Heisenberg network of six spins with a mode that reaches one spin

With Pauli matrices X, Y, Z, and no cut-off on the quanta, whose energy is the unit,
H = h + a†a + gV(a + a†), g = 0.8,
h = 0.5(X₁X₂ + Y₁Y₂ + Z₁Z₂ + X₂X₃ + Y₂Y₃ + Z₂Z₃ + X₂X₄ + Y₂Y₄ + Z₂Z₄ + X₂X₆ + Y₂Y₆ + Z₂Z₆ + X₃X₄ + Y₃Y₄ + Z₃Z₄ + X₃X₅ + Y₃Y₅ + Z₃Z₅ + X₄X₅ + Y₄Y₅ + Z₄Z₅ + X₄X₆ + Y₄Y₆ + Z₄Z₆ + X₅X₆ + Y₅Y₆ + Z₅Z₆),
V = Z₂.
Enclose the lowest energy E.

Bounds are rounded outwards (lower ones down, upper ones up). Gaps come from the printed numbers.

h has the lowest level −5.232. With |A|² = A†A, dropping |a + gV|² leaves h − 0.64V² ≥ −5.873, where
V² = 1.
The bound ignores the commutators
C = [h, V] = −i(X₁Y₂ − Y₁X₂ − X₂Y₃ + Y₂X₃ − X₂Y₄ + Y₂X₄ − X₂Y₆ + Y₂X₆),
D = [V, C] = −2(X₁X₂ + Y₁Y₂ + X₂X₃ + Y₂Y₃ + X₂X₄ + Y₂Y₄ + X₂X₆ + Y₂Y₆),
C†C = 8 − 2(Z₁Z₂ − X₁X₃ − Y₁Y₃ − X₁X₄ − Y₁Y₄ − X₁X₆ − Y₁Y₆ + Z₂Z₃ + Z₂Z₄ + Z₂Z₆ − X₃X₄ − Y₃Y₄ − X₃X₆ − Y₃Y₆ − X₄X₆ − Y₄Y₆).

Eigenstates have ⟨[H, Va]⟩ = ⟨(C − V)a − gV²⟩ = 0. Adding cg times this and its adjoint turns the square into |a + g(1 − c)V − gcC|², and leaves h − g²[(1 + c²)V² − c(1 − c)D + c²C†C]. Its lowest level, a lower bound on E for any c, is at least −5.644 at c = 0.1, −5.596 at 0.15, −5.591 at 0.2, −5.629 at 0.25 and −5.710 at 0.3 (near the best of eleven values tried, 20 ms in all). For c = 0.2 the operator is
h − 0.6656V² + 0.1024D − 0.0256C†C = −0.8704 + 0.2952(X₁X₂ + Y₁Y₂ + X₂X₃ + Y₂Y₃ + X₂X₄ + Y₂Y₄ + X₂X₆ + Y₂Y₆) + 0.5512(Z₁Z₂ + Z₂Z₃ + Z₂Z₄ + Z₂Z₆) − 0.0512(X₁X₃ + Y₁Y₃ + X₁X₄ + Y₁Y₄ + X₁X₆ + Y₁Y₆ + X₃X₆ + Y₃Y₆) + 0.4488(X₃X₄ + Y₃Y₄ + X₄X₆ + Y₄Y₆) + 0.5(Z₃Z₄ + X₃X₅ + Y₃Y₅ + Z₃Z₅ + X₄X₅ + Y₄Y₅ + Z₄Z₅ + Z₄Z₆ + X₅X₆ + Y₅Y₆ + Z₅Z₆).

The adiabatic bound works with the coordinate q = (a + a†)/2 instead. The zero-point energy of an oscillator of frequency κ gives a†a ≥ (1 − κ²)q² − (1 − κ)/2, and what is left can be minimized at each q. The lowest level of h + 1.6qV is concave in q, so it lies above its chords, and its slope is at most 1.6 in size. At q = 0, ±0.2, …, ±1 it is at least −5.233, −5.282, −5.418, −5.614, −5.847, −6.104. With κ = 0.45 the worst piece is −4.915 − 1.165q + 0.7975q² − 0.275, at q ≈ 0.730, so E ≥ −5.616. A finer and wider grid gives −5.612 at κ = 0.45, and a coherent state at q = 0.5 gives E ≤ −5.259.

Ritz gives −5.423 with 1 quantum, −5.461 with 2 and −5.47157 with 4. From below, E ≥ x if every 64×64 pivot Fₙ = h + n − x − (n + 1)g²VFₙ₊₁⁻¹V is positive, where a completed square shows Fₙ ≥ n/2 for large n. With that and Ritz at 16 quanta, E is in [−5.4717792, −5.4717791] (0.1 s). Relative to the shift from h's level (≈ 0.240) the gaps are 167% (square), 50% (commutator) and 58% (adiabatic).

uncertified means | h | D | C†C
lowest level at c = 0 | −5.23 | 4.98 | 7.46
at c = 0.2 | −5.22 | 4.70 | 7.36
Ritz state, with ⟨a†a⟩ ≈ 0.16 | −5.06 | 4.19 | 7.38

As g varies, with the lower bounds on the left:
g | square | commutator (c) | adiabatic (κ) | E | coherent state
0.2 | −5.273 | −5.254 (0.2) | −5.253 (0.96) | [−5.245, −5.244] | −5.232
0.4 | −5.393 | −5.320 (0.2) | −5.317 (0.85) | [−5.285, −5.284] | −5.232
0.6 | −5.593 | −5.431 (0.2) | −5.430 (0.65) | [−5.358, −5.357] | −5.232
0.8 | −5.873 | −5.591 (0.2) | −5.612 (0.45) | [−5.472, −5.471] | −5.259
1.2 | −6.673 | −6.082 (0.15) | −6.263 (0.2) | [−5.924, −5.923] | −5.811
1.6 | −7.793 | −6.956 (0.1) | −7.305 (0.1) | [−6.854, −6.853] | −6.829